Two-electron density-matrix bounds for pentazole (N₅H), (12e, 12o)

The model geometry is planar C2v, with these bond lengths in Å: N1–N2, N1–N5 1.32; N2–N3, N4–N5 1.27; N3–N4 1.32; N1–H 1.01. Angle: N5–N1–N2 110°. H is the Coulomb Hamiltonian of 12 electrons in the 12 natural orbitals of a ¹A₁ CASSCF/cc-pVDZ solution, with 12 inner orbitals (7 a₁, 1 b₁, 4 b₂) kept full. This finite model is defined by its integrals in double precision, and its lower bounds say nothing about the continuum.

Orbitals (C2v labels; main atomic weights):
1 (a₁): σ(N1–N2, N1–N5); N2/N5 2p 41%, N1 2p 30%
2 (a₁): σ(N2–N3, N4–N5); N3/N4 2p 45%, N2/N5 2p 42%
3 (b₂): σ(N–N); N2/N5 2p 53%, N1 2p 22%
4 (b₂): σ(N–N); N2/N5 2p 44%, N3/N4 2p 29%
5 (b₁): π(N–N); N3/N4 2p 80%, N2/N5 2p 17%
6 (a₂): π(N2–N3, N4–N5); N2/N5 2p 70%, N3/N4 2p 29%
7 (b₁): π*(N–N); N2/N5 2p 61%, N1 2p 18%
8 (a₂): π*(N–N); N3/N4 2p 70%, N2/N5 2p 29%
9 (a₁): σ*(N2–N3, N4–N5); N2/N3/N4/N5 2p 58%, N2/N5 2s 19%
10 (b₂): σ*(N2–N3, N4–N5); N3/N4 2p 38%, N2/N5 2s 22%, N2/N5 2p 21%
11 (a₁): σ*(N1–N2, N1–N5); N2/N5 2p 49%, N1 2s 24%
12 (b₂): σ*(N1–N2, N1–N5); N2/N5 2p 45%, N1 2p 41%

The determinant Φ with occupations |222222000000⟩ lies at −272.7346 hartree. E is H's lowest singlet eigenvalue, in millihartree (mEh) from there, and −E will be called the correlation energy. How closely does each positivity condition bound E, and what does it forbid?

Energy bounds are rounded outwards (lower ones down, upper ones up). The gaps and percentages that follow come from the printed numbers, and are rounded down where marked ≥.

⟨H⟩ is linear in the one- and two-electron density matrices (the moments), so its minimum under conditions that every state obeys is a lower bound, here certified in interval arithmetic. The minimizing moments are called the optimum. With annihilators a, occupations n = a†a and their total N, ⟨B†B⟩ ≥ 0 for any linear combination B of monomials aa (D), a†a† (Q) or a†a (G). For aaa (T1) or a†aa (T2), the three-electron terms cancel in ⟨B†B + BB†⟩ ≥ 0. The moments are spin-invariant, and obey the sum rules ⟨X(N − 12)⟩ = ⟨XS_z⟩ = 0 for X = 1 or a†a. So the 12 electrons form 21 singlet and 45 triplet pairs, as do the 12 holes. The 1,446 distinct moments fill blocks of these sizes.
operators | A₁ | A₂ | B₁ | B₂
D, Q, spin 0 | 26 | 16 | 16 | 20
D, Q, spin 1 | 14 | 16 | 16 | 20
G, spin 0 | 40 | 32 | 32 | 40
G, spin 1 | 40 | 32 | 32 | 40
T1, spin 1/2 | 148 | 138 | 138 | 148
T1, spin 3/2 | 52 | 58 | 58 | 52
T2, spin 1/2 | 448 | 416 | 416 | 448
T2, spin 3/2 | 200 | 196 | 196 | 200

H couples Φ by V = 133 mEh to a function with occupations |222211110000⟩ that lies Δ = 1016 above it, so those two alone reach about Δ/2 − √(V² + Δ²/4) = −17. Full CI (57,008 ¹A₁ functions) gives a state Ψ with the leading weights |222222000000⟩ 0.894, |222211110000⟩ 0.018, |222220200000⟩ 0.013, |222202020000⟩ 0.0091, |222220020000⟩ 0.0039, |212221011000⟩ 0.0032 and occupations 1.985, 1.976, 1.975, 1.972, 1.947, 1.922, 0.069, 0.061, 0.026, 0.024, 0.023, 0.018. Ψ proves E ≤ −201.708 and is numerically exact, so a lower bound's gap to that is its own slack. Among cheaper upper bounds, CISD (193 functions) gives −185.0, CISDT (1,523 functions) gives −186.6 and CISDTQ (7,174 functions) gives −201.02.

In the ladder, Pauli caps each spin orbital at one electron. An eigenvalue is the least value of a condition's mean square over B with coefficients of norm 1, and the last column has those below −10⁻⁵ of the next two conditions, at each optimum.
conditions | E ≥ | gap | gap over −E | seconds | eigenvalues
D | −11596 | 11394.292 | 5649% | 2.3 | Q −4.8, G −29
D+Pauli | −9025 | 8823.292 | 4374% | 2.1 | Q −1.0, G −8.4
DQ | −5021 | 4819.292 | 2389% | 2.5 | G −5.0, T1 −0.50
DG | −237.5 | 35.792 | 18% | 2.8 | Q −0.045, T1 −0.045
DQG | −231.4 | 29.692 | 15% | 3.4 | T1 −0.011, T2 −0.022
DQG+T1 | −214.57 | 12.862 | 6.4% | 11 | T2 −0.0073
DQG+T2 | −203.145 | 1.437 | 0.71% | 105 | –
DQG+T1+T2 | −203.145 | 1.437 | 0.71% | 115 | –

D alone lets orbital 3 [σ(N–N)] hold 3.98 electrons, and Pauli closes 23% of the D gap.

The D+Pauli optimum violates Q, for example on orbitals 2 [σ(N2–N3, N4–N5)] and 3 [σ(N–N)]. For B = a†₂↑a†₃↑, B†B = (1−n₂↑)(1−n₃↑) = 1 − n₂↑ − n₃↑ + n₂↑n₃↑ has the rounded mean 0.000 in Ψ, but −0.953 in that optimum. In all, Q closes 45% of the D+Pauli gap. Imposing this inequality alone gives E ≥ −8975, or 1.2% of the gain from Q. All of Q on these 2 orbitals gives E ≥ −8935, or 2.2% of that gain.

The DQ optimum violates G, for example on orbitals 1 [σ(N1–N2, N1–N5)], 2 [σ(N2–N3, N4–N5)], 6 [π(N2–N3, N4–N5)] and 8 [π*(N–N)]. Take B₁ = a†₁↑a₆↑ and B₂ = a†₂↓a₈↓.
rounded mean of | Ψ | DQ
B₁†B₁ = (1−n₁↑)n₆↑ = n₆↑ − n₁↑n₆↑ | 0.007 | −0.136
B₂†B₂ = (1−n₂↓)n₈↓ = n₈↓ − n₂↓n₈↓ | 0.002 | −0.187
B₁†B₂ = a†₆↑a₁↑a†₂↓a₈↓ = −a†₂↓a†₆↑a₈↓a₁↑ | 0.000 | −1.218
The last column's −0.187 for B₂ is already impossible, and the cross term makes it worse. For B = B₁ + B₂, ⟨B†B⟩ = −0.136 − 0.187 − 2×1.218 = −2.759, against 0.009 in Ψ. In all, G closes 99.4% of the DQ gap. Imposing this 2×2 block alone gives E ≥ −5012, or 0.2% of the gain from G. All of G on these 4 orbitals gives E ≥ −5005, or 0.3% of that gain.

The DG optimum violates Q, for example on orbitals 5 [π(N–N)] and 8 [π*(N–N)]. Take B₁ = a†₈↑a†₈↓ and B₂ = a†₅↑a†₅↓.
rounded mean of | Ψ | DG
B₁†B₁ = (1−n₈↑)(1−n₈↓) = 1 − n₈↑ − n₈↓ + n₈↑n₈↓ | 0.954 | 0.959
B₂†B₂ = (1−n₅↑)(1−n₅↓) = 1 − n₅↑ − n₅↓ + n₅↑n₅↓ | 0.012 | 0.012
B₁†B₂ = a₈↓a₈↑a†₅↑a†₅↓ = a†₅↑a†₅↓a₈↓a₈↑ | −0.097 | −0.133
In the last column the cross term's size exceeds the Cauchy–Schwarz limit √(0.959×0.012) = 0.107. For B = B₁ + 6B₂, ⟨B†B⟩ = 0.959 + 36×0.012 − 12×0.133 = −0.205, against 0.222 in Ψ. In all, Q closes 17% of the DG gap. Imposing this 2×2 block alone gains next to nothing. All of Q on these 2 orbitals gains next to nothing.

The DQG optimum violates T1, for example on orbitals 5 [π(N–N)], 6 [π(N2–N3, N4–N5)] and 8 [π*(N–N)]. Take B₁ = a₈↑a₆↓a₆↑ and B₂ = a₈↑a₅↓a₅↑ (braces are anticommutators).
rounded mean of | Ψ | DQG
{B₁†, B₁} = n₆↑n₆↓n₈↑ + (1−n₆↑)(1−n₆↓)(1−n₈↑) = 1 − n₆↑ − n₆↓ − n₈↑ + n₆↑n₆↓ + n₆↑n₈↑ + n₆↓n₈↑ | 0.026 | 0.026
{B₂†, B₂} = n₅↑n₅↓n₈↑ + (1−n₅↑)(1−n₅↓)(1−n₈↑) | 0.010 | 0.000
{B₁†, B₂} = [n₈↑ + (1−n₈↑)]a†₆↑a†₆↓a₅↓a₅↑ = a†₆↑a†₆↓a₅↓a₅↑ | 0.011 | 0.013
In the last column B₂ has a mean square of about zero, which by Cauchy–Schwarz leaves no room for such a cross term. For B = B₁ − 2B₂, ⟨B†B + BB†⟩ = 0.026 + 4×0.000 − 4×0.013 = −0.026, against 0.022 in Ψ. In all, T1 closes 57% of the DQG gap. Imposing this 2×2 block alone gains next to nothing. All of T1 on these 3 orbitals gives E ≥ −231.2, or 1.2% of the gain from T1.

The DQG optimum violates T2, for example on orbitals 5 [π(N–N)] and 7, 8 [π*(N–N)]. For B = a†₇↓a₈↓a₅↑, {B†, B} = n₅↑(1−n₇↓)n₈↓ + (1−n₅↑)n₇↓(1−n₈↓) = n₇↓ − n₅↑n₇↓ + n₅↑n₈↓ − n₇↓n₈↓ has the mean 0.016 in Ψ, but −0.003 in that optimum. In all, T2 closes 95% of the DQG gap. Imposing this inequality alone gains next to nothing. All of T2 on these 3 orbitals gains next to nothing.

The DQG+T1 optimum violates T2, for example on orbitals 3 [σ(N–N)], 5 [π(N–N)], 6 [π(N2–N3, N4–N5)], 7, 8 [π*(N–N)] and 10 [σ*(N2–N3, N4–N5)]. Take B₁ = a†₁₀↓a₅↑a₃↑, B₂ = a†₅↓a₈↑a₆↑, B₃ = a†₈↓a₈↑a₇↑ and B₄ = a†₅↓a₇↑a₅↑, with {B₁†, B₂} = {B₁†, B₃} = 0.
rounded mean of | Ψ | DQG+T1
{B₁†, B₁} = n₃↑n₅↑(1−n₁₀↓) + (1−n₃↑)(1−n₅↑)n₁₀↓ = n₁₀↓ + n₃↑n₅↑ − n₃↑n₁₀↓ − n₅↑n₁₀↓ | 0.953874 | 0.953917
{B₂†, B₂} = (1−n₅↓)n₆↑n₈↑ + n₅↓(1−n₆↑)(1−n₈↑) | 0.029961 | 0.026564
{B₃†, B₃} = n₇↑n₈↑(1−n₈↓) + (1−n₇↑)(1−n₈↑)n₈↓ | 0.008546 | 0.009676
{B₄†, B₄} = n₅↑(1−n₅↓)n₇↑ + (1−n₅↑)n₅↓(1−n₇↑) | 0.006708 | 0.004123
{B₁†, B₄} = [n₅↑ + (1−n₅↑)]a†₃↑a†₅↓a₁₀↓a₇↑ = a†₃↑a†₅↓a₁₀↓a₇↑ | 0.005489 | 0.009350
{B₂†, B₃} = [n₈↑ + (1−n₈↑)]a†₆↑a†₈↓a₇↑a₅↓ = a†₆↑a†₈↓a₇↑a₅↓ | −0.005590 | −0.006853
{B₂†, B₄} = [(1−n₅↓) + n₅↓]a†₆↑a†₈↑a₇↑a₅↑ = a†₆↑a†₈↑a₇↑a₅↑ | 0.011771 | 0.010066
{B₃†, B₄} = −[n₇↑ + (1−n₇↑)]a†₅↓a†₈↑a₈↓a₅↑ = −a†₅↓a†₈↑a₈↓a₅↑ | −0.001320 | −0.001113
For B = B₁ + 29B₂ + 13B₃ − 68B₄, the last column gives ⟨B†B + BB†⟩ = 0.953917 + 841×0.026564 + 169×0.009676 + 4624×0.004123 − 136×0.009350 − 754×0.006853 − 3944×0.010066 + 1768×0.001113 = −0.177045, against 9.560713 in Ψ. In all, T2 closes 89% of the DQG+T1 gap. Imposing this 4×4 block alone gains next to nothing. All of T2 on these 6 orbitals gains next to nothing.

The optima's moments, here and above, are uncertified. In this selection, n with no arrow counts both spins, and S is an orbital's spin.
rounded mean of | Ψ | DQG+T1+T2 | DQG+T1 | DQG | DQ
n₁ | 1.985 | 1.985 | 1.985 | 1.980 | 1.000
n₂ | 1.976 | 1.975 | 1.972 | 1.972 | 1.000
n₃ | 1.975 | 1.975 | 1.970 | 1.969 | 1.000
n₄ | 1.972 | 1.972 | 1.967 | 1.970 | 1.000
n₅ | 1.947 | 1.946 | 1.943 | 1.934 | 1.000
n₆ | 1.922 | 1.921 | 1.920 | 1.911 | 1.000
n₇ | 0.069 | 0.070 | 0.076 | 0.086 | 1.000
n₈ | 0.061 | 0.062 | 0.065 | 0.069 | 1.000
n₉ | 0.026 | 0.027 | 0.029 | 0.030 | 1.000
n₁₀ | 0.024 | 0.025 | 0.027 | 0.028 | 1.000
n₁₁ | 0.023 | 0.024 | 0.026 | 0.027 | 1.000
n₁₂ | 0.018 | 0.018 | 0.020 | 0.024 | 1.000
a†₇↑a†₇↓a₆↓a₆↑ | −0.116 | −0.116 | −0.118 | −0.135 | 0.000
a†₈↑a†₈↓a₅↓a₅↑ | −0.097 | −0.098 | −0.103 | −0.128 | 0.000
a†₈↑a†₈↓a₆↓a₆↑ | −0.063 | −0.063 | −0.067 | −0.070 | 0.000
S₆·S₈ | −0.013 | −0.014 | −0.015 | −0.018 | 0.000
S₅·S₇ | −0.012 | −0.012 | −0.015 | −0.021 | 0.000

So −203.145 ≤ E ≤ −201.708. CISD provably holds at least 185.0/231.4 ≥ 79.9% of the correlation energy by DQG, and 185.0/203.145 ≥ 91.0% by DQG+T1+T2.